Certified bond orders and spin correlations of p-xylylene in the Hubbard model

The molecule is C₈H₈, with the SMILES C=C1C=CC(=C)C=C1. Its eight carbons, numbered in that order, have one π orbital each, and the eight bonds are 1–2–3–4–5–6, 7–8, 2–8 and 5–7. The Hamiltonian is H = −t Σ hᵢⱼ + U Σ nᵢ↑nᵢ↓, where hᵢⱼ = Σσ (c†ᵢσ cⱼσ + h.c.) hops along a bond. Here t = 1 and U = 1, so energies are in units of t.

Consider the lowest state of this finite lattice model with eight π electrons and total spin S = Sᶻ = 0, or the equal mixture if there are several. We bound its expectation values of nine local operators X, such as h₃₄, n₁↑n₁↓ and S₃·S₄. A bond's order is ⟨hᵢⱼ⟩/2.

Bounds are rounded outwards (lower ones down, upper ones up). Ratios and percentages come from the printed numbers.

The Hückel levels are ±2.170, ±1.481, ±1 and ±0.311, so eight free electrons close a shell below a gap of 0.622. Atom by atom, the frontier orbitals are (0.58, 0.18, −0.26, −0.26, 0.18, 0.58, −0.26, −0.26) at −0.311 and (0.58, −0.18, −0.26, 0.26, 0.18, −0.58, 0.26, −0.26) at 0.311. A Lanczos vector of spin 0 over 4900 determinants shows that the lowest singlet has ⟨H⟩ ≤ −8.1059, against −7.9247 for the best determinant found, a correlation energy of 0.1812. So that singlet's ⟨X⟩ lies between the least and greatest values over all moments that obey its ceiling on ⟨H⟩, make ⟨A†B⟩ a positive semidefinite matrix, and have ⟨A†Z⟩ = 0 for Z = Σnᵢ − 8 and the total Sᶻ and S⁺. They are also invariant under spin rotations, particle–hole conjugation and the four permutations of the atoms that preserve H. A and B run over 1, cᵢσ, nᵢ, nᵢ↑nᵢ↓, cᵢ↑cᵢ↓ and the spins Sᵢ and the families below, together with adjoints, spin-rotated images and i ↔ j.

level | added | moments | ⟨H⟩ ≥ | room under the ceiling | room/correlation energy | seconds for all X
1 | nᵢ↓cᵢ↑ on the 8 atoms | 68 | −8.2330 | 0.1271 | 70% | 0.8
2 | Sᶻᵢcⱼ↑ + S⁻ᵢcⱼ↓ on the 8 bonds; Sᶻᵢcₖ↑ + S⁻ᵢcₖ↓ on the 10 pairs i, k two bonds apart | 197 | −8.1295 | 0.0236 | 13% | 2.3
3 | c†ⱼ↓cᵢ↑cᵢ↓ on the 8 bonds; nᵢcⱼ↑ on the 8 bonds; c†ᵢσ cⱼσ′ and cᵢσ cⱼσ′ on the 8 bonds; the spin-½ parts of c†cc, one factor per atom, on the 10 connected triples | 869 | −8.1100 | 0.0041 | 2.3% | 25
4 | stationarity conditions, ⟨[H, A†B]⟩ = 0, true of any eigenstate, for A and B of the form cᵢ↑ or nᵢ↓cᵢ↑ | 869 | −8.1099 | 0.0040 | 2.2% | 25

Each end of each interval on ⟨X⟩ has its own verified certificate.

X | free electrons | level 1 | level 2 | level 3 | level 4 | symmetry-averaged trial state
h₁₂ | 1.517 | [1.07, 1.68] | [1.30, 1.58] | [1.404, 1.514] | [1.441, 1.483] | 1.465
h₂₃ | 0.905 | [0.71, 1.13] | [0.818, 1.004] | [0.8697, 0.9476] | [0.8966, 0.9194] | 0.9067
h₃₄ | 1.635 | [1.29, 1.74] | [1.498, 1.670] | [1.5560, 1.6269] | [1.5801, 1.6041] | 1.5950
h₃₄ − h₂₃ | 0.730 | [0.20, 1.00] | [0.50, 0.85] | [0.6125, 0.7537] | [0.6619, 0.7064] | 0.6883
n₁↑n₁↓ | 0.250 | [0.056, 0.236] | [0.137, 0.209] | [0.1635, 0.1932] | [0.1720, 0.1872] | 0.1806
n₂↑n₂↓ | 0.250 | [0.153, 0.280] | [0.196, 0.239] | [0.2107, 0.2287] | [0.2183, 0.2222] | 0.2205
S₁·S₃ | 0.000 | [−0.58, 0.58] | [−0.015, 0.051] | [0.0116, 0.0350] | [0.0122, 0.0343] | 0.0233
S₂·S₃ | −0.077 | [−0.52, 0.52] | [−0.132, −0.068] | [−0.1071, −0.0840] | [−0.1021, −0.0884] | −0.0941
S₃·S₄ | −0.251 | [−0.56, 0.56] | [−0.352, −0.254] | [−0.3224, −0.2865] | [−0.3094, −0.2991] | −0.3045

Level 1 proves that bond 3–4 has a higher order than 2–3 and that the interaction lowers ⟨n₁↑n₁↓⟩. Level 2 proves that the interaction lowers ⟨S₃·S₄⟩ and that the interaction lowers ⟨n₂↑n₂↓⟩. Level 3 proves that the spins on atoms 1 and 3 are ferromagnetically correlated. Subtracting level 4's intervals of h₃₄ and h₂₃ would give [0.6607, 0.7075], 1.05 times as wide as bounding the difference itself. Stationarity narrows the intervals by 6% for S₁·S₃ up to 78% for n₂↑n₂↓.

A worse trial state raises the ceiling. At level 3 the interval for h₂₃ then grows like this:

ceiling raised by | room | interval | width/√room
0 | 0.0041 | [0.8697, 0.9476] | 1.2
0.004 | 0.0081 | [0.8535, 0.9631] | 1.2
0.01 | 0.0141 | [0.8354, 0.9801] | 1.2
0.06 | 0.0641 | [0.7497, 1.0572] | 1.2

From the first row to the third, the width goes as the room to the power 0.50, near the ½ expected if the least energy at fixed ⟨X⟩ is quadratic in ⟨X⟩.